³⁶Cl in the d3/2–f7/2 shell model with a contact force, spin 2

³⁶Cl is modelled as one proton and three neutrons outside an inert ³²S core, in the finite basis of the orbits 0d3/2 and 0f7/2 at ε = 0 and 2.9 MeV. They interact only through the contact force −C b³ δ(r₁ − r₂), for oscillator orbitals of length b, with C = 60 MeV for pairs of isospin 0 and 80 MeV for isospin 1. Bound E, the lowest of the 37 levels with spin I = 2 and either parity.

Bounds are rounded outwards (lower ones down, upper ones up). Gaps come from the printed numbers, and each set of other percentages is rounded to sum to 100%.

Diagonal elements of the interaction V, in MeV:
d3/2–d3/2, J = 0…3: −2.67, −1.20, −0.53, −1.20
d3/2–f7/2, J = 2…5: −2.69, −0.90, −0.60, −1.14 (T = 0) and 0, −0.40, 0, −1.27 (T = 1)
f7/2–f7/2, J = 0…7: −3.89, −1.53, −0.93, −0.72, −0.45, −0.69, −0.23, −1.19
Between J = 0 pairs in d3/2, f7/2, V ≈ [−2.67, −2.96; −2.96, −3.89].

Average over all determinants of protons (d3/2)¹, neutrons (d3/2)³. Pair counts times means of the unrounded V, isospin 0 then 1, are 1.875·(−1.200) + 4.125·(−0.889) for d3/2–d3/2. With Σε = 0, this centroid, taken without regard to spin, is −5.92.

H is the sum over 6 pairs of V + (ε₁ + ε₂)/3, whose lowest eigenvalues, with their (J, T), are at least −5.297 (0⁺, 1), −1.747 (1⁺, 0), −1.728 (2⁻, 0) and −1.256 (3⁺, 0). So E ≥ 6·(−5.297) ≥ −31.79. By Yang's bound one pair state holds at most 4·22/(2·24) = 11/6 pairs, so filling the multiplets gives E ≥ (11/2)·(−5.297) + (1/2)·(−1.747) ≥ −30.01.

Minimizing ⟨H⟩ over two-body density matrices that obey necessary conditions gives a lower bound. Coupled to good angular momentum, the matrix has 24 entries, with ⟨I²⟩ = 6 (which fixes the spin only on average) and ⟨T²⟩ ≥ 2. D, Q and G require ⟨O†O⟩ ≥ 0 for O = aa, a†a† and a†a, and T1 and T2 require ⟨O†O + OO†⟩ ≥ 0 for a†a†a† and a†a†a, in blocks labelled by the rank, parity and isospin of O. Where a row's optimum clearly violates a block not yet imposed, one is named. The last row gives up isospin averaging, to fix exactly Z = 1 valence proton.
conditions | blocks, largest size | E ≥ | gap | violated eigenvalue | time
D | 16, 2 | −22.48 | 570% | G(1⁺, 0): −0.55 | 20 ms
DQ | 32, 2 | −22.48 | 570% | G(1⁺, 0): −0.55 | 40 ms
DG | 40, 2 | −12.77 | 177% | T2(1/2⁻, 1/2): −0.024 | 70 ms
DQG | 56, 2 | −12.77 | 177% | T2(1/2⁻, 1/2): −0.024 | 60 ms
+T1 | 89, 7 | −12.77 | 177% | T2(1/2⁻, 1/2): −0.024 | 0.1 s
+T2 | 128, 20 | −12.00 | 146% | – | 0.3 s
+sharp Z | 142, 40 | −10.43 | 83% | – | 1 s
From above, diagonalization in the better parity sector (119 states, 40 ms) gives −8.39. So −10.43 ≤ E ≤ −8.39 MeV, with the lower bound from the +sharp Z row, whose own certificate isn't printed. Gaps to that upper bound are shares of 2.47 MeV, the trial state's gain below the centroid.

In the trial state, the DQG certificate's squares make up its gap of 4.38 MeV (G 85%, D 15%). Of its 24 G blocks, these matter most. Listed, from unrounded values, are the lowest eigenvalue at the DQ optimum, the MeV lost if the block is dropped, its squares' value in the trial state, and the main transitions in its leading square.
block | eigenvalue | loss | value | transitions
(3⁺, 0) | −0.55 | 1.2 | 1.58 | 82% d3/2→d3/2, 18% f7/2→f7/2
(1⁺, 0) | −0.55 | 1.1 | 0.80 | 55% d3/2→d3/2, 45% f7/2→f7/2
(2⁻, 0) | −0.18 | 1.0 | 0.57 | 88% f7/2→d3/2, 12% d3/2→f7/2
(5⁺, 0) | −0.05 | 0.10 | 0.09 | 100% f7/2→f7/2
(5⁻, 0) | −0.18 | 0.099 | 0.29 | 82% f7/2→d3/2, 18% d3/2→f7/2
(4⁻, 0) | −0.18 | 0.037 | 0.25 | 87% f7/2→d3/2, 13% d3/2→f7/2
(3⁻, 0) | −0.18 | 0.014 | 0.12 | 84% f7/2→d3/2, 16% d3/2→f7/2

The orbits' occupations (uncertified), and the number of pairs in the fullest J = 0 isotriplet:
optimum | d3/2 | f7/2 | pairs
DQ | 2.18 | 1.82 | 4.58
DQG | 2.92 | 1.08 | 1.93
+T1 | 2.92 | 1.08 | 1.93
+T2 | 3.02 | 0.98 | 1.90
diagonalization | 3.56 | 0.44 | 0.97

With ⟨H⟩ ≤ −8.39 added, the last rung proves that the lowest state has, on average, 1.81 to 3.86 nucleons in d3/2 and 0.14 to 2.19 in f7/2. So d3/2 holds at least 0.14 fewer than the 4 of simple filling.